Cutting Schlenk's hydrocarbon into fragments: lower bounds in the extended Hubbard model

The molecule is C₃₂H₂₄, with the SMILES c1ccc([C](c2ccccc2)c2cccc([C](c3ccccc3)c3ccccc3)c2)cc1. Its 32 carbons, numbered in that order, have one π orbital each, and the 36 bonds are 1–2–…–11, 12–13–…–23, 24–25–26–27–28–29, 31–32, 1–32, 4–31, 5–12, 6–11, 12–30, 16–30, 17–24, 18–23 and 24–29. The Hamiltonian is H = −t Σ hᵢⱼ + U Σ nᵢ↑nᵢ↓ + V Σ (nᵢ − 1)(nⱼ − 1), where hᵢⱼ = Σσ (c†ᵢσ cⱼσ + h.c.) hops along a bond. Here t = 1, U = 8 and V = 1 on the bonds, so energies are in units of t.

We bound E₀, the lowest energy of this finite lattice model with 32 π electrons, using interacting pieces of at most six atoms.

Bounds are rounded outwards (lower ones down, upper ones up). Gaps and percentages come from the printed numbers.

From above, the best determinant found, with Sᶻ = 1, gives −9.983 and a matrix-product state of bond dimension 300 gives E₀ ≤ −12.791, with a hopping energy of −23.9. For a lower bound, put xᵢ = nᵢ − 1 and qᵢ = xᵢ²/2. Since Σxᵢ = 0, the on-site terms equal 8Σqᵢ. If H is cut into pieces, E₀ is at least the sum of their lowest eigenvalues, each taken over all electron numbers N and spins S (Anderson's bound).

Start with the stars (an atom and its neighbours). Each term is shared equally among those of the 32 pieces that contain it. Like pieces share a row.

piece | how many | N, S | energy ≥
−(1/2)(h₁₂ + h₂₃) + (8/3)(q₁ + q₂ + q₃) + (1/2)(x₁x₂ + x₂x₃) | 13 | 3, 1/2 | −0.579
−(1/2)(h₂₃ + h₃₄) + (8/3)(q₂ + q₃) + 2q₄ + (1/2)(x₂x₃ + x₃x₄) | 10 | 3, 1/2 | −0.617
−(1/2)(h₃₄ + h₄₅ + h₄,₃₁) + (8/3)(q₃ + q₃₁) + 2(q₄ + q₅) + (1/2)(x₃x₄ + x₄x₅ + x₄x₃₁) | 6 | 4, 1 | −0.877
−(1/2)(h₄₅ + h₅₆ + h₅,₁₂) + 2(q₄ + q₅ + q₆ + q₁₂) + (1/2)(x₄x₅ + x₅x₆ + x₅x₁₂) | 2 | 4, 1 | −0.949
−(1/2)(h₁₂,₃₀ + h₁₆,₃₀) + 2(q₁₂ + q₁₆) + (8/3)q₃₀ + (1/2)(x₁₂x₃₀ + x₁₆x₃₀) | 1 | 3, 1/2 | −0.653

So E₀ ≥ −13×0.579 − 10×0.617 − 6×0.877 − 2×0.949 − 0.653 = −21.510. The pieces' ground states disagree: ⟨h₃₄⟩ is 0.87 in {3, 4, 5, 31} but 1.15 in {2, 3, 4} (the symmetry-averaged trial state has 0.65), and ⟨q₅⟩ is 0.066 in {3, 4, 5, 31} but 0.150 in {4, 5, 6, 12} (the trial state has 0.053). Moving a little of a term to the piece where it contributes the higher energy raises the sum.

The next table tunes the shares, then adds a free-electron piece that spans the whole graph (its minimum is −Σ|one-electron levels|), and then lets overlapping pieces trade terms Sᵢ·Sⱼ, xᵢxⱼ and longer hops that cancel in the sum. A linking piece is a bond that those rings miss, with its neighbours if that makes at most six.

pieces | how many | atoms in each | equal | tuned | free piece | trades | gap/hopping energy | seconds
bonds | 36 | 2 | −39.79 | −39.45 | −32.78 | −32.78 | 84% | 1.6
stars | 32 | 3–4 | −21.51 | −16.52 | −16.52 | −16.23 | 14% | 4.7
connected triples | 48 | 3 | −23.43 | −19.04 | −19.04 | −19.01 | 26% | 5.0
hexagons with linking pieces | 11 | 6 | −16.85 | −14.20 | −14.20 | −13.90 | 4.6% | 25
connected sets of four | 74 | 4 | −22.53 | −15.56 | −15.56 | −15.05 | 9.5% | 22
bonds with all their neighbours | 36 | 4–6 | −20.20 | −14.94 | −14.94 | −14.50 | 7.2% | 33

For the hexagons with linking pieces, the three steps remove 65%, 0% and 7% of the equal shares' gap.

Here is a whole certificate on the hexagons with linking pieces, with the shares from the column “tuned” rounded. Copies are images under the symmetries of H. A piece's slack is its mean in the symmetry-averaged trial state less its bound.

piece | copies | N, S | energy ≥ | slack
−(h₁₂ + h₁,₃₂ + h₂₃ + h₃₁,₃₂) − 0.6(h₃₄ + h₄,₃₁) + 8(q₁ + q₂ + q₃₂) + 7.35(q₃ + q₃₁) − 0.55q₄ + x₁x₂ + x₁x₃₂ + x₂x₃ + x₃₁x₃₂ − 0.65(x₃x₄ + x₄x₃₁) | 4 | 6, 0 | −2.064 | 0.071
−0.4(h₃₄ + h₄,₃₁) − 0.7h₄₅ − 0.15(h₅₆ + h₅,₁₂) + 0.65(q₃ + q₃₁) + 8.45q₄ + 2.6q₅ + 0.05q₆ + 1.65(x₃x₄ + x₄x₃₁) + 0.4x₄x₅ + 0.25(x₅x₆ + x₅x₁₂) | 4 | 6, 0 | −0.680 | 0.159
−0.15(h₄₅ + h₅₆) − 0.7h₅,₁₂ − 0.45h₁₂,₁₃ − 0.55h₁₂,₃₀ + 0.05(q₄ + q₆) + 2.8q₅ + 7.4q₁₂ + 0.6q₁₃ + 0.95q₃₀ + 0.35(x₄x₅ + x₅x₆) + 0.5x₅x₁₂ + 0.85x₁₂x₁₃ + 0.45x₁₂x₃₀ | 2 | 6, 0 | −0.793 | 0.167
−0.55(h₁₂,₁₃ + h₁₅,₁₆) − 0.45(h₁₂,₃₀ + h₁₆,₃₀) − (h₁₃,₁₄ + h₁₄,₁₅) + 0.6(q₁₂ + q₁₆) + 7.4(q₁₃ + q₁₅) + 8q₁₄ + 6.1q₃₀ + 0.15(x₁₂x₁₃ + x₁₅x₁₆) + 0.55(x₁₂x₃₀ + x₁₆x₃₀) + x₁₃x₁₄ + x₁₄x₁₅ | 1 | 6, 0 | −1.642 | 0.158

So E₀ ≥ −4×2.064 − 4×0.680 − 2×0.793 − 1.642 = −14.204. The slacks of all copies add up to 1.412, which is this certificate's gap up to rounding, and 45% of that lies in the piece on {3, 4, 5, 6, 12, 31} and its images. The best entry in the table of all the cuts gives −13.90 ≤ E₀ ≤ −12.791.